Temple and Lehmann bounds for the logarithmic potential for bottomonium in the d wave

In the continuum in three dimensions, H = −0.2∇² + V(r), in GeV and GeV⁻¹, for two quarks of mass 5, with V(r) = 0.75 ln r. Bound the lowest level E with ℓ = 2, using N-term polynomials in r times r³ e^(−1.25r) or in r² times r³ e^(−0.25r²) as reduced radial functions. Errors are relative to the kinetic energy.

Bounds are rounded outwards (lower ones down, upper ones up), and Temple's parameter ρ is rounded down. Errors and the gap come from the printed numbers.

Temple's bound, E ≥ ⟨H⟩ − σ²/(ρ − ⟨H⟩) with σ² = ⟨H²⟩ − ⟨H⟩², follows from (H − E)(H − ρ) ≥ 0. It needs a ρ above ⟨H⟩ and no higher than the rest of this sector's spectrum. Interval arithmetic shows V + 1.2/r² ≥ 1.5063 + 0.053514432/sinh²(0.27r) − 1.148643018 sech²(0.27r). That Pöschl–Teller potential, a constant plus 0.2[α²s(s − 1)/sinh²(αr) − α²b(b + 1) sech²(αr)] with α = 0.27, s = 2.48 and b = 8.39, adds 0.2[−α²(b − s − 2n)²] to that constant for n nodes. It therefore has its second level at 1.5063 + 0.2[−(0.27·3.91)²] ≈ 1.2834, so take ρ = 1.28. For reference, node counting gives 1.014323041 < E < 1.014323042, with a kinetic energy near 0.375. The tables give the N-term Ritz upper bound, that state's variance and Temple bound, and Lehmann's lower bound. Brackets give errors from the middle of the node count's interval.

For u = r³ e^(−1.25r), Hu/u = 1.5/r − 0.3125 + 0.75 ln r. ⟨1/r⟩ = 5/12 ≈ 0.41666667 and ⟨ln r⟩ ≈ 0.95649360, so ⟨H⟩ ≈ 1.0298702. The square is 2.25/r² − 0.9375/r + 0.09765625 + 0.5625 ln²(r) + 2.25 ln(r)/r − 0.46875 ln r, so ⟨H²⟩ ≈ 0.468750 − 0.390625 + 0.097656 + 0.600989 + 0.740463 − 0.448356 ≈ 1.068877 and σ² ≈ 0.008244. Temple subtracts 0.008244/0.2501 ≈ 0.03296.
With u normalized and ru added, the matrices of 1, H and H² are S ≈ [[1, 2.8], [2.8, 8.96]], H ≈ [[1.02987, 2.93364], [2.93364, 9.82764]] and G ≈ [[1.06888, 3.09584], [3.09584, 10.943]]. From the unrounded entries, Ritz's equation is λ² − 2.345455λ + 1.352649 ≈ 0. Lehmann's bound, the best Temple bound in the span, is the root below ρ of det(G − ρH − λ(H − ρS)), here λ² − 3.120501λ + 2.126486 ≈ 0.
N | Ritz | its σ² | its Temple bound | Lehmann
1 | 1.0299 (4.2%) | 0.00824 | 0.996 (4.9%) | 0.996 (4.9%)
2 | 1.0223 (2.1%) | 0.0111 | 0.979 (9.4%) | 1.0053 (2.4%)
3 | 1.0178 (0.93%) | 0.00383 | 1.003 (3.0%) | 1.0130 (0.35%)
4 | 1.0146162 (0.078%) | 0.0002433 | 1.01369 (0.17%) | 1.01400 (0.086%)
6 | 1.014358 (0.0093%) | 0.000106 | 1.01395 (0.099%) | 1.01417 (0.041%)
8 | 1.01432355 (0.00014%) | 6.96×10⁻⁷ | 1.0143209 (0.00057%) | 1.0143210 (0.00054%)
At N = 8 (0.1 s), the Ritz state's innermost 1% of probability carries 15% of σ², and its outermost 1% carries 55%. The node count's ρ = 1.294 would take Lehmann's bound to 1.0143212 (0.00049%).

For u = r³ e^(−0.25r²), Hu/u = 0.7 − 0.05r² + 0.75 ln r. ⟨r²⟩ = 7 and ⟨ln r⟩ ≈ 0.8981519, so ⟨H⟩ ≈ 1.0236139. The square is 0.49 − 0.07r² + 0.0025r⁴ + 0.5625 ln²(r) + 1.05 ln r − 0.075r² ln r, so ⟨H²⟩ ≈ 0.490000 − 0.490000 + 0.157500 + 0.500212 + 0.943060 − 0.546530 ≈ 1.054242 and σ² ≈ 0.006457. Temple subtracts 0.006457/0.2564 ≈ 0.02518.
Adding r²u gives S ≈ [[1, 7], [7, 63]], H ≈ [[1.02361, 7.2153], [7.2153, 69.4877]] and G ≈ [[1.05424, 7.49206], [7.49206, 78.2384]]. From the unrounded entries, Ritz's equation is λ² − 2.354371λ + 1.362003 ≈ 0. Lehmann's is λ² − 2.621865λ + 1.620900 ≈ 0.
N | Ritz | its σ² | its Temple bound | Lehmann
1 | 1.0237 (2.5%) | 0.00646 | 0.998 (4.4%) | 0.998 (4.4%)
2 | 1.0231 (2.3%) | 0.00642 | 0.998 (4.4%) | 0.998 (4.4%)
3 | 1.01596 (0.44%) | 0.00229 | 1.0072 (1.9%) | 1.0099 (1.2%)
4 | 1.01542 (0.29%) | 0.00174 | 1.0088 (1.5%) | 1.0099 (1.2%)
6 | 1.01458 (0.069%) | 0.000639 | 1.0121 (0.59%) | 1.0125 (0.49%)
8 | 1.014405 (0.022%) | 0.000286 | 1.01332 (0.27%) | 1.01345 (0.23%)
At N = 8 (0.6 s), the Ritz state's innermost 1% of probability carries 57% of σ², and its outermost 1% carries 7%.

With ρ = 1.28, the tables give at best 1.0143210 ≤ E ≤ 1.01432355, a gap of 0.00068%.